Ground state of 6 logarithmic charges on the interval (−1, 3) beside 3 fixed charges

6 classical unit charges move on the interval (−1, 3), with the pair energy −ln|x − x′|. Each also has the energy U(x) = −5 ln|x + 1| − (1/2) ln|x| − 5 ln|x − 3|, from a charge 5 fixed at −1, a charge 1/2 fixed at 0 and a charge 5 fixed at 3. Find the lowest energy E₀, and how many charges lie on each side of 0.

Bounds, including the cost of any other n, are rounded outwards (lower ones down, upper ones up). Gaps come from the printed bounds.

With the order fixed, and the number n of charges left of 0, every term is convex, so the energy lies above its tangent plane and a stationary point is that sector's minimum. Following Stieltjes, let y = Π(x − x_i). The force on x_i from the other mobile charges is y″/(2y′), and must equal U′ = −5/(x + 1) − (1/2)/x − 5/(x − 3). So (x³ − 2x² − 3x)y″ + (21x² − 22x − 3)y′ vanishes at all 6 zeros of y, and is a multiple of y. The leading power fixes the factor as 156x + λ, with λ still free.

Moving 156xy to the left leaves a tridiagonal eigenvalue problem for λ:
1 ↦ −156x
x ↦ −135x² − 22x − 3
x² ↦ −112x³ − 48x² − 12x
x³ ↦ −87x⁴ − 78x³ − 27x²
x⁴ ↦ −60x⁵ − 112x⁴ − 48x³
x⁵ ↦ −31x⁶ − 150x⁵ − 75x⁴
x⁶ ↦ −192x⁶ − 108x⁵
The leading minors of λ minus this matrix, by the three-term recursion, are
λ
λ² + 22λ − 468
λ³ + 70λ² − 1032λ − 22464
λ⁴ + 148λ³ + 1404λ² − 169488λ − 336960
λ⁵ + 260λ⁴ + 13804λ³ − 304560λ² − 15009984λ + 56070144
λ⁶ + 410λ⁵ + 48304λ⁴ + 1100040λ³ − 67011984λ² − 1432731456λ + 9926841600
λ⁷ + 602λ⁶ + 123676λ⁵ + 9503928λ⁴ + 97979904λ³ − 13279365504λ² − 214904171520λ + 1718230745088

The last has 7 real roots. Each gives a y with a different n, as isolating its zeros in interval arithmetic shows, so every sector is covered. Σx and E use the unrounded zeros.
λ | Σx | zeros | n | E, at least
−249.243 | −1.847 | −0.687, −0.512, −0.346, −0.199, −0.085, −0.017 | 6 | 2.3669
−180.236 | 0.379 | −0.638, −0.441, −0.261, −0.114, −0.023, 1.856 | 5 | −12.1033
−119.336 | 2.344 | −0.578, −0.354, −0.161, −0.033, 1.425, 2.045 | 4 | −22.5215
−67.093 | 4.029 | −0.502, −0.246, −0.055, 1.054, 1.627, 2.151 | 3 | −29.3945
−24.618 | 5.399 | −0.407, −0.111, 0.715, 1.243, 1.743, 2.217 | 2 | −33.1978
5.958 | 6.386 | −0.29, 0.394, 0.868, 1.345, 1.811, 2.258 | 1 | −34.507121
32.568 | 7.244 | 0.159, 0.54, 0.973, 1.421, 1.863, 2.289 | 0 | −33.8323
Each sector attains its E, so −34.507121 ≤ E₀ ≤ −34.507120, with n = 1. Any other n costs at least 0.67 more. For n = 1, y ≈ x⁶ − 6.386x⁵ + 14.80x⁴ − 14.56x³ + 4.572x² + 1.085x − 0.5461.

Cluster bounds, for comparison. Averaging over all subsets of m charges, E is 30/(m(m − 1)) times the mean energy of a subset in the weaker field tU, with t = (m − 1)/5. The same equation gives a subset's minimum. The last column is the gap per pair, relative to the unit coupling.
m | t | best positions | minimum | factor | lower bound | gap
2 | 1/5 | 0.373, 1.999 | −2.83889 | 15 | −42.584 | 54%
3 | 2/5 | −0.246, 1.024, 2.066 | −7.65427 | 5 | −38.272 | 25%
4 | 3/5 | −0.267, 0.681, 1.445, 2.161 | −14.62426 | 5/2 | −36.561 | 14%
5 | 4/5 | −0.281, 0.502, 1.091, 1.67, 2.218 | −23.58818 | 3/2 | −35.383 | 5.8%